Making a bootstrap see the offset charge of a loop of three Josephson junctions

Superconducting islands 1 and 2 and the ground, 0, are joined by the junctions 1–0, 1–2 (flux phase π) and 2–0. A junction of the default area, 1, has capacitance C and Josephson energy 2, in units of e²/2C. A further capacitance 0.5C joins 1–0. H = 4(n − g)ᵀc⁻¹(n − g) + V, where c is the capacitance matrix in units of C, nⱼ = −i ∂/∂φⱼ counts Cooper pairs, with no cut-off, the offset charges are g = (0.5, 0.5), and
  V = −2 cos φ₁ − 2 cos φ₂ + 2 cos(φ₁ − φ₂).
Bound the ground energy E₀.

Bounds, including those on the charging energy, ε and the shift, are rounded outwards (lower ones down, upper ones up). Gaps and percentages come from the printed numbers.

Here c = [2.5, −1; −1, 2], so the charging energy at g = 0 is 2n₁² + 2n₁n₂ + 2.5n₂². With the offsets it is 2n₁² + 2n₁n₂ + 2.5n₂² − 3n₁ − 3.5n₂ + 1.625. With uⱼ = exp(iφⱼ), n − g has the same commutators as n, so squares alone can't prove more than the ground energy at g = 0. But charges are integers, which makes each of these products P nonnegative:
  n₁(n₁ − 1), n₂(n₂ − 1), (n₁ + n₂ − 1)(n₁ + n₂ − 2), (n₁ − n₂)(n₁ − n₂ − 1)

Subtracting
  0.4n₁(n₁ − 1) + 0.9n₂(n₂ − 1)
leaves the charging energy 1.6n₁² + 2n₁n₂ + 1.6n₂² − 2.6n₁ − 2.6n₂ + 1.625, which is at least 0.325 for all real n. Its offset can only raise the energy, so E₀ ≥ 0.325 + min ε, where ε is the local energy of any exp F under 1.6n₁² + 2n₁n₂ + 1.6n₂² + V. Take
  F = 0.6 cos φ₁ + 0.6 cos φ₂ − 0.65 cos(φ₁ − φ₂)
  ∂₁F = −0.6 sin φ₁ + 0.65 sin(φ₁ − φ₂)
  ∂₂F = −0.6 sin φ₂ − 0.65 sin(φ₁ − φ₂)
  ε = −0.8295 − 0.806 cos φ₁ − 0.806 cos φ₂ + 0.288 cos 2φ₁ + 0.36 cos(φ₁ + φ₂) + 0.86 cos(φ₁ − φ₂) + 0.288 cos 2φ₂ − 0.234 cos(2φ₁ − φ₂) − 0.234 cos(φ₁ − 2φ₂) + 0.2535 cos(2φ₁ − 2φ₂)
A sum of squares proves ε ≥ −1.68, so E₀ ≥ −1.355. On the charge states (−1, 1), (0, 1), (0, 2), (1, 0), (2, 0),
  H = [3.625, −1, 0, 0, 0; −1, 0.625, −1, 1, 0; 0, −1, 4.625, 0, 0; 0, 1, 0, 0.625, −1; 0, 0, 0, −1, 3.625],
and the vector (0.23, 1, 0.19, −0.91, −0.21) gives E₀ ≤ −0.70.

Level L imposes ⟨O†O⟩ ≥ 0 on products of up to L of V's exponentials, or up to L − 1 and one charge, and ⟨O†PO⟩ ≥ 0 on products of up to L − 1. The duals are checked exactly. The gap is the distance to the best upper bound, relative to the shift E₀(g) − E₀(0) ≈ 0.338.

L | free moments | lower bound without P | with P | gap | seconds
1 | 20 | −1.58 | −1.48 | 1.8 | 0.03
2 | 98 | −1.2164 | −0.9174 | 0.15 | 0.4
3 | 248 | −1.206 | −0.880 | 0.041 | 9

A trial state with all |nⱼ| ≤ 15 gives E₀ ≤ −0.866. At g = 0, the last bound without P and a similar trial state put E₀(0) in [−1.206, −1.204], so the shift lies in [0.324, 0.340]. At level 2 the heaviest term with P is about 0.92 O†PO, with P = n₂(n₂ − 1) and O ≈ 1 + 0.2u₁ − 0.1u₂ − 0.1u₂⁻¹ + 0.2u₁⁻¹ + 0.1u₁u₂⁻¹ + 0.1u₁⁻¹u₂, rounded to tenths and without any smaller terms.

kept at level 2 (selected cases) | lower bound | part of the full gain
no P | −1.2164 | 0%
only ⟨P⟩ ≥ 0 | −1.1373 | 26.5%
only single islands' P | −0.9174 | 100%
only P = n₁(n₁ − 1) | −1.0783 | 46.2%
only P = n₂(n₂ − 1) | −1.0057 | 70.5%
only P = (n₁ + n₂ − 1)(n₁ + n₂ − 2) | −1.2164 | 0%
everything | −0.9174 | 100%

The last optimum without P has ⟨n⟩ = g, and its least ⟨P⟩ is ⟨n₂(n₂ − 1)⟩ = −0.12, which no integer charge allows.

As the first offset varies, with the products P shifted to follow it:

g₁ | E₀, from level 2 and a trial state
0 | [−0.918, −0.866]
0.1 | [−0.926, −0.866]
0.2 | [−0.933, −0.867]
0.3 | [−0.933, −0.867]
0.4 | [−0.926, −0.866]